Two fermions and an impurity in a one-dimensional trap

Two identical fermions A of mass 3 and an atom B of mass 1 move on a continuous line, each in a harmonic trap with ħ = ω = 1. Pairs repel by gδ(x − x′), with g(AB) = 1. E is the lowest level of even parity of the internal motion, without the centre of mass's ½.

Bounds are rounded outwards (lower ones down, upper ones up). Gaps come from the printed numbers.

In mass-scaled coordinates this is a plane oscillator, where a pair of reduced mass μ makes a δ line of strength γ = g√μ: 1√(3/4) = 0.86603 for AB. Each ordering fills a wedge of angle φ, with cos²φ = (3/2) × (3/4)/3² = 1/8 (69.295°) for AAB and cos²φ = (3/4) × (3/4)/1² = 9/16 (41.410°) for ABA. Free levels are 3, 5, 5, 7, 7, 7, 9, 9, …, and hard cores on all three pairs give 1 + 180°/69.295° in AAB, so 3 ≤ E ≤ 3.598.

In the free state with (1, 1) quanta along and across AA, √π V = 2 × 0.86603 × 21/64 ≈ 0.568, so first order estimates 3 + 0.568/√π = 3.320.

Weinstein weakens each line by letting it act on only n Hermite modes. With G their free resolvent, each negative eigenvalue of 1/γ + G(ε) is a level lifted above ε. Take ε = 3.08 and the mode exp(−x²/2), which leaves 2.58 for the motion across. On one line G = Γ(−1.04)/2Γ(−0.54) = −3.4546. Between lines √π G = Σⱼ C(2j, j) 4⁻ʲ cos²ʲφ/(2j + 1 − ε):
AB and the other AB: −1/2.08 − (9/32)/0.08 + (243/2048)/1.92 + 0.0556/3.92 + 0.0274/5.92 + …, so the whole series gives G = −2.2075.
On the normalized difference of the AB modes, 1/γ + G = 1.1547 − 3.4546 + 2.2075 ≈ −0.092. Of one free level under 3.08, none can stay, so E ≥ 3.08. At 3.13, 0.504 lifts zero of one, too few.

Rayleigh–Ritz with polynomials in each wedge's polar coordinates gives upper bounds. Gaps are relative to the shift from 3, about 0.218.
n | trial functions | lower | upper | gap | time
1 | hard cores | 3.08 | 3.60 | 239% | 20 ms
2 | 10 | 3.2178 | 3.2263 | 3.9% | 30 ms
4 | 36 | 3.217980 | 3.217995 | 0.0069% | 30 ms
8 | 78 | 3.21798577 | 3.21798618 | 0.00019% | 50 ms
So 3.21798577 ≤ E ≤ 3.21798618.

The same methods enclose the other low levels of this symmetry.
level | free | bounds (lower at n = 8) | all cores hard
second | 5 | [5.189201, 5.189203] | 3 + 180°/69.295° ≈ 5.598 in AAB
third | 5 | [5.439216, 5.439217] | 1 + 360°/69.295° ≈ 6.195 in AAB
fourth | 7 | [7.169848, 7.169853] | 5 + 180°/69.295° ≈ 7.598 in AAB
fifth | 7 | [7.293768, 7.293770] | 3 + 360°/69.295° ≈ 8.195 in AAB
sixth | 7 | [7.456945, 7.456946] | 1 + 540°/69.295° ≈ 8.793 in AAB

Scaling all couplings:
g(AB) | lower at n = 16 | upper
0.1 | 3.0306969 | 3.0306970
0.5 | 3.1304185 | 3.1304186
2 | 3.3247776 | 3.3247779
10 | 3.5166014 | 3.5166026